A ground-state bootstrap for a spin-½ chain with XXZ, ZXX and X terms

Each site n ∈ ℤ has a spin ½, with Pauli matrices Xₙ, Yₙ, Zₙ, and

H = Σₙ [−XₙXₙ₊₁Zₙ₊₂ − ZₙXₙ₊₁Xₙ₊₂ + 0.5 Xₙ].

Without a trial state, bound ⟨YₙYₙ₊₁⟩ and the energy per site, e, in every translation-invariant ground state.

Bounds are rounded outwards (lower ones down, upper ones up). Widths and percentages come from the printed bounds.

A ground state is stationary and no local operator A can lower its energy, so ⟨[H, A]⟩ = 0 and ⟨A†[H, A]⟩ ≥ 0. Here

[H, Xₙ] = 2i(−Xₙ₋₂Xₙ₋₁Yₙ − YₙXₙ₊₁Xₙ₊₂),
[H, Yₙ] = 2i(0.5Zₙ + Xₙ₋₂Xₙ₋₁Xₙ − Zₙ₋₂Xₙ₋₁Zₙ − Xₙ₋₁ZₙZₙ₊₁ − Zₙ₋₁ZₙXₙ₊₁ + XₙXₙ₊₁Xₙ₊₂ − ZₙXₙ₊₁Zₙ₊₂),
[H, Zₙ] = 2i(−0.5Yₙ + Zₙ₋₂Xₙ₋₁Yₙ + Xₙ₋₁YₙZₙ₊₁ + Zₙ₋₁YₙXₙ₊₁ + YₙXₙ₊₁Zₙ₊₂).

A semidefinite program over locally translation-invariant density matrices on four spins gives only ⟨YₙYₙ₊₁⟩ ≥ −1. Each line adds one equation, or the real part of one inequality, rescaled and with its strings translated to the origin. It was picked for its gain and brevity, from up to 12 violated ones tried at that step. Its value at the previous optimum and the program's new bound follow. Any last steps that gained almost nothing are left out.
- A = Y₁ − iZ₁: ⟨X₁ − 2X₁Z₂ − 2Z₁X₂ − 2X₁Z₃ − 2Z₁X₃ − 5X₁X₂Z₃ − 5Z₁X₂X₃⟩ ≤ −1 (was 0.00), and now ⟨YₙYₙ₊₁⟩ ≥ −0.996.
- A = Y₁Z₂: ⟨2X₁Z₂ + Y₁Y₂ − Z₁Z₂ − 2X₁X₂X₃Z₄ − 2Y₁Y₂X₃Z₄ + 2Z₁X₂Z₃Z₄⟩ = 0 (was −0.99), and now ⟨YₙYₙ₊₁⟩ ≥ −0.995.
- A = Z₁Y₂: ⟨Y₁Y₂ + 2Z₁X₂ − Z₁Z₂ − 2Z₁X₂X₃X₄ − 2Z₁X₂Y₃Y₄ + 2Z₁Z₂X₃Z₄⟩ = 0 (was −1.99), and now ⟨YₙYₙ₊₁⟩ ≥ −0.840.
- A = Y₁X₂: ⟨Z₁X₂ − 2Z₁Z₂ + 2X₁X₃ − 2Z₁Z₃ + 2X₁X₂X₃X₄ − 2Y₁Y₂X₃X₄ − 2Z₁X₂Z₃X₄⟩ = 0 (was 3.18), and now ⟨YₙYₙ₊₁⟩ ≥ −0.837.

Starting afresh from ⟨YₙYₙ₊₁⟩ ≤ 1:
- A = Y₁ − iZ₁: ⟨X₁ − 2X₁Z₂ − 2Z₁X₂ − 2X₁Z₃ − 2Z₁X₃ − 5X₁X₂Z₃ − 5Z₁X₂X₃⟩ ≤ −1 (was 0.00), and now ⟨YₙYₙ₊₁⟩ ≤ 0.996.
- A = Y₁Z₂: ⟨2X₁Z₂ + Y₁Y₂ − Z₁Z₂ − 2X₁X₂X₃Z₄ − 2Y₁Y₂X₃Z₄ + 2Z₁X₂Z₃Z₄⟩ = 0 (was 1.32), and still ⟨YₙYₙ₊₁⟩ ≤ 0.996.
- A = X₁ + X₂ − X₁X₂: ⟨X₁Z₃ + Z₁X₃ − 2X₁X₂Z₃ − 2Z₁X₂X₃ + X₁X₂Z₃X₄ + X₁Z₂X₃X₄⟩ ≤ 0 (was 0.20), and now ⟨YₙYₙ₊₁⟩ ≤ 0.993.

Starting afresh from e ≤ 1.585:
- A = Y₁ − iZ₁: ⟨X₁ − 2X₁Z₂ − 2Z₁X₂ − 2X₁Z₃ − 2Z₁X₃ − 5X₁X₂Z₃ − 5Z₁X₂X₃⟩ ≤ −1 (was 10.13), and now e ≤ 0.565.
- A = Y₂ − X₁Y₂: ⟨X₁ − X₁X₂ + 2X₁Z₂ + 2X₁Z₃ + 2Z₁X₃ − 7X₁X₂Z₃ − 5Z₁X₂X₃ + 2X₁X₂X₃Z₄ + 2X₁Z₂X₃X₄⟩ ≤ 0 (was 8.83), and now e ≤ 0.296.
- A = 3Y₁Y₂ − iZ₁Y₂: ⟨10X₁ + 3X₁X₂ − 6Z₁X₂ − 19X₁X₂Z₃ − 21Z₁X₂X₃ − 6X₁X₂X₃Z₄ − 6X₁Z₂X₃X₄⟩ ≤ −3 (was 11.45), and now e ≤ 0.090.

The state may be averaged over complex conjugation and over the Pauli strings that commute with H, which settles many equations. With the remaining ones that fit the window (for single strings A within it), and the inequalities of all A on k adjacent spins, the bounds are as follows. Widths are those of e, relative to the estimate |e| ≈ 1.3515 from the trial state below.

spins | k | equations | ⟨YₙYₙ₊₁⟩ | e | width / |e| | time
3 | 1 | 1 | −1 to 1 | −2.062 to 0.134 | 162% | 0.04 s
4 | 2 | 5 | −0.836 to 0.984 | −1.585 to −0.159 | 106% | 0.1 s
5 | 3 | 22 | −0.703 to 0.709 | −1.3888 to −0.538 | 63% | 1 s
6 | 3 | 94 | −0.626 to 0.654 | −1.377 to −0.552 | 61% | 21 s

A matrix-product state of bond dimension 32 has ⟨YₙYₙ₊₁⟩ = 0.2135 and proves e ≤ −1.3515. On five spins:

conditions | ⟨YₙYₙ₊₁⟩
equations only | −0.822 to 0.971
equations, k = 1 | −0.820 to 0.965
equations, k = 2 | −0.813 to 0.952
equations, k = 3 | −0.703 to 0.709
e ≤ −1.3515 only | −0.131 to 0.551
equations, k = 3, e ≤ −1.3515 | −0.048 to 0.409

The interval from commutators, of width 1.412, is 2.1 times wider than the one from the trial energy, of width 0.682. On five spins positivity alone gives e ≥ −1.3926, and commutators raise that to −1.3888, closing about 9% of its gap to −1.3515. Without a trial state, the best bounds are −0.626 ≤ ⟨YₙYₙ₊₁⟩ ≤ 0.654 and −1.377 ≤ e ≤ −0.552. They come from the first table's row for six spins. The programs' certificates are not printed.